Sturmian bounds for H₆⁵⁺ as a twisted trigonal prism

Nuclei 1–3 (charge 1) are at height z = 1, 1.5 from the z axis, at azimuths 15°, 135° and 255°; nuclei 4–6 (charge 1) are at height z = −1, 1.5 from the z axis, at azimuths −15°, 105° and 225°. They are held fixed. An electron in ℝ³, at distances r₁, …, r₆ from them, has H = −½Δ − 1/r₁ − … − 1/r₆ in atomic units. We enclose its ground energy E.

Bounds are rounded outwards (lower ones down, upper ones up). Gaps come from the printed bounds.

The point group D₃ makes all 6 sites equivalent. The table gives the distances Rᵢⱼ, the potential of the other charges Zⱼ, and ⟨H⟩ (rounded up) in each nucleus's own 1s orbital. Distances, overlaps and matrices are shown rounded, but used unrounded.
site | to 1 | to 2 | to 3 | to 4 | to 5 | to 6 | Σ Zⱼ/Rᵢⱼ | 1s energy
1 | 0 | 2.60 | 2.60 | 2.15 | 2.92 | 3.52 | 1.86 | −2.32
Site 1 gives E ≤ −2.32, and merging all 6 units of charge gives E ≥ −18.

In the inner product of −½Δ + k²/2, k/rᵢ = Σₙ Pᵢₙ/n, where Pᵢₙ projects on the n² Sturmians of shell n about site i (hydrogen orbitals, all with exponent k). So H ≥ −k²/2 exactly when K = Σ ZᵢPᵢₙ/n is at most k (Birman–Schwinger). Past shell N, replacing 1/n by 1/(N+1) raises K and gives a lower bound on E, while replacing it by 0 gives an upper bound. As Σₙ Pᵢₙ = 1, either leaves a finite matrix.

For N = 1, K ≤ 3 + ½Σ ZᵢPᵢ₁, and that sum's nonzero eigenvalues are those of Mᵢⱼ = S(Rᵢⱼ)Zⱼ, with the overlap S(R) = (1+kR)e^(−kR). For a positive v, the top one lies between the least and greatest (Mv)ᵢ/vᵢ (Collatz–Wielandt). At k = 3.55, S(2.15) = 0.0042, S(2.60) = 0.0010 and the rest are under 0.0005. Each row sums to 1 + 0.0042 + 2×0.0010 + …, which unrounded is at most 1.007. So K ≤ 3 + 1.007/2 ≤ 3.55, and E ≥ −6.30125.
For the upper bound, K ≥ Σ ZᵢPᵢ₁. At k = 1.45, S(2.15) = 0.183, S(2.60) = 0.110, S(2.92) = 0.076 and S(3.52) = 0.037. Each row sums to 1 + 0.183 + 2×0.110 + 0.076 + 0.037, which unrounded is at least 1.516. So K reaches 1.516 ≥ 1.45, and E ≤ −1.05125.

More shells, with k tuned, give these bounds in interval arithmetic. Only functions invariant under D₃ are needed, as the ground state is positive.
N | functions | tail 6/(N+1) | lower | upper | gap/(−E) | time
1 | 1 | 3 | −6.14 | −1.10 | 181% | 10 ms
2 | 5 | 2 | −3.66 | −1.70 | 70% | 10 ms
3 | 14 | 3/2 | −2.96 | −2.30 | 24% | 10 ms
4 | 30 | 6/5 | −2.84 | −2.66 | 6.5% | 10 ms
6 | 91 | 6/7 | −2.800 | −2.765 | 1.3% | 30 ms
8 | 204 | 2/3 | −2.793 | −2.777 | 0.57% | 70 ms
12 | 650 | 6/13 | −2.7887 | −2.7844 | 0.15% | 0.6 s
16 | 1496 | 6/17 | −2.7878 | −2.7858 | 0.072% | 3.3 s
17 | 1785 | 1/3 | −2.7877 | −2.7860 | 0.061% | 5.2 s
From N = 8 to 17 the gap falls like N^−3.0. The upper bound passes site 1's −2.32 by N = 4. An uncertified Ritz calculation in 294 Gaussians gives −2.7870.

A cut only misprices the weight beyond it. Here, uncertified, are the N = 17 trial state's weights ⟨Pᵢₙ⟩ in percent, the Gaussians' ⟨1/rᵢ⟩ = −∂E/∂Zᵢ, and the same derivative of the N = 2 lower bound.
site | n=1 | 2 | 3 | 4 | 5 | n>5 | ⟨1/rᵢ⟩ | at N=2
1 | 10.2 | 20.2 | 31.2 | 25.9 | 8.2 | 4.3 | 0.547 | 1.12
So ⟨−½Δ⟩ ≈ −2.787 + 6×0.547 ≈ 0.50.

Multiplying every length by t, at N = 12, with the nuclear repulsion U ≥ 5.588/t:
t | E | gap/(−E) | E + U at least
0.25 | [−7.7215, −7.7191] | 0.031% | 14.6
0.5 | [−4.8100, −4.8073] | 0.056% | 6.36
0.75 | [−3.5199, −3.5166] | 0.094% | 3.93
1 | [−2.7887, −2.7844] | 0.15% | 2.79
1.25 | [−2.3177, −2.3121] | 0.24% | 2.15
1.5 | [−1.9900, −1.9823] | 0.39% | 1.73
2 | [−1.570, −1.554] | 1.0% | 1.22
E rises with t (Lieb–Simon), so each row's lower bound holds out to the next, starting from −18 at t = 0. That keeps E + U above hydrogen's −0.5 for all t ≤ 2.